He⁺ in a narrow cone with a harmonic potential: Temple and Lehmann bounds

In atomic units, H = −½∇² − 2/r + 2r² acts in the 3D continuum region r < 1, cos θ > √(3/5), with ψ = 0 at r = 1 and ψ = 0 on the cone. Enclose E, the lowest level with the angular factor 5cos³θ − 3cos θ. Levels are counted within that sector.

Bounds, including intermediate ones, are rounded outwards (lower ones down, upper ones up). Gaps and percentages come from the printed numbers.

If E < ρ ≤ E₂, the second level, then (H − E)(H − ρ) ≥ 0. That gives Temple's E ≥ ⟨H⟩ − variance/(ρ − ⟨H⟩) whenever ⟨H⟩ < ρ. The term 2r² is at least 0. Removing the wall at r = 1 lowers every level, to the Coulomb level n = 3 + 2 = 5, so E₂ ≥ −2²/(2·5²) = −0.08000. A share 0.048 of the kinetic energy holds −2/r above its level n = 4, −0.125/0.048. The other 0.952 sees the empty cavity, whose second level exceeds 54.25, so E₂ ≥ 0.952·54.25 − 0.125/0.048 ≥ 49.04. The tangent 2/r ≤ (27/32)/r² + 32/27 turns the empty cavity's Bessel order 7/2 into 13/4. That function's second positive zero exceeds 10.09, so E₂ ≥ 10.09²/2 − 32/27 ≥ 49.71. Rounding down, take ρ = 49.

The angular factor is an eigenfunction of the angular Laplacian with eigenvalue −12. Put r = x and write the radial function as r³ f(x). On 0 < x < 1,
  Hf = [−x f″ − 8f′ − (4 − 4x³)f]/(2x).
The measure is x⁸ dx, and f needs f(1) = 0. The first three basis functions are
  f₁ = 1 − x,  Hf₁ = 2/x + 2 + 2x² − 2x³
  f₂ = x − x²,  Hf₂ = −4/x + 7 + 2x + 2x³ − 2x⁴
  f₃ = x² − x³,  Hf₃ = −9 + 13x + 2x² + 2x⁴ − 2x⁵
i, j | ⟨fᵢ, fⱼ⟩ | ⟨fᵢ, Hfⱼ⟩ | ⟨Hfᵢ, Hfⱼ⟩
1, 1 | 1/495 | 449/8580 | 1259/585
1, 2 | 1/660 | 761/18018 | 63797/30030
2, 2 | 1/858 | 1613/45045 | 377813/170170
1, 3 | 1/858 | 19/546 | 6445861/3063060
2, 3 | 1/1092 | 67/2184 | 6998363/3063060
3, 3 | 1/1365 | 27691/1021020 | 14063353/5819814

Alone, f₁ has ⟨H⟩ = 1347/52 ≈ 25.9 and variance 394.3. Subtracting 394.3/23.1 ≈ 17.1 gives E ≥ 8.8.
The 2×2 secular equation 1911ε² − 173558ε + 2923808 = 0 has roots 22.343 and 68.478 (rounded up), so E ≤ 22.343. Lehmann's vector, which maximizes the Temple bound, is near
  f = 11f₁ − 9f₂ = 11 − 20x + 9x²,
  Hf = 58/x − 41 − 18x + 22x² − 40x³ + 18x⁴,
with ⟨H⟩ = 156741/7000 ≈ 22.3916 and variance 3.274. Subtracting 3.274/26.61 ≈ 0.1230 gives E ≥ 22.268.
The 3×3 secular equation ε³ − 212.1569ε² + 11371.61ε − 159294.8 ≈ 0 has roots 22.336, 51.596 and 138.23 (rounded up), so E ≤ 22.336. Lehmann's vector is near
  f = 8f₁ − 10f₂ + 3f₃ = 8 − 18x + 13x² − 3x³,
  Hf = 56/x − 81 + 19x + 22x² − 36x³ + 26x⁴ − 6x⁵,
with ⟨H⟩ = 753879/33728 ≈ 22.3517 and variance 1.697. Subtracting 1.697/26.65 ≈ 0.0637 gives E ≥ 22.2880.

More polynomials close the gap, which is given relative to Δ = E₂ − E ≈ 29.0:
functions | Ritz upper | Temple with Ritz's vector | Lehmann lower | gap/Δ | seconds
1 | 26 | 8 | 8 | 0.62 | 0.001
2 | 22.343 | 22.050 | 22.268 | 0.0026 | 0.003
3 | 22.336 | 22.215 | 22.293 | 0.0015 | 0.003
4 | 22.3240 | 22.3190 | 22.3227 | 4.5e-5 | 0.005
6 | 22.3238042 | 22.3237871 | 22.3237987 | 1.9e-7 | 0.006
8 | 22.3238038474 | 22.3238038252 | 22.3238038405 | 2.4e-10 | 0.01

The lower bound that each floor gives, with three functions (the last is min Hψ/ψ for a polynomial with one node):
floor | ρ | Lehmann
free atom | −0.08 | no bound
shared kinetic energy | 49.04 | 22.2933
inverse-square tangent | 49.71 | 22.2951
local energy | 51.3 | 22.3003
At ρ = 49, raising the lower bound from 22.293 to 22.3238038405 closes 72% of the 3-function gap.

Local-energy bounds on the same level with ∂ψ/∂r = −σψ at r = 1:
σ | lower | upper
0 | 9.249 | 9.250
1 | 11.317 | 11.318
10 | 18.516 | 18.517
∞ (ψ = 0) | 22.323 | 22.324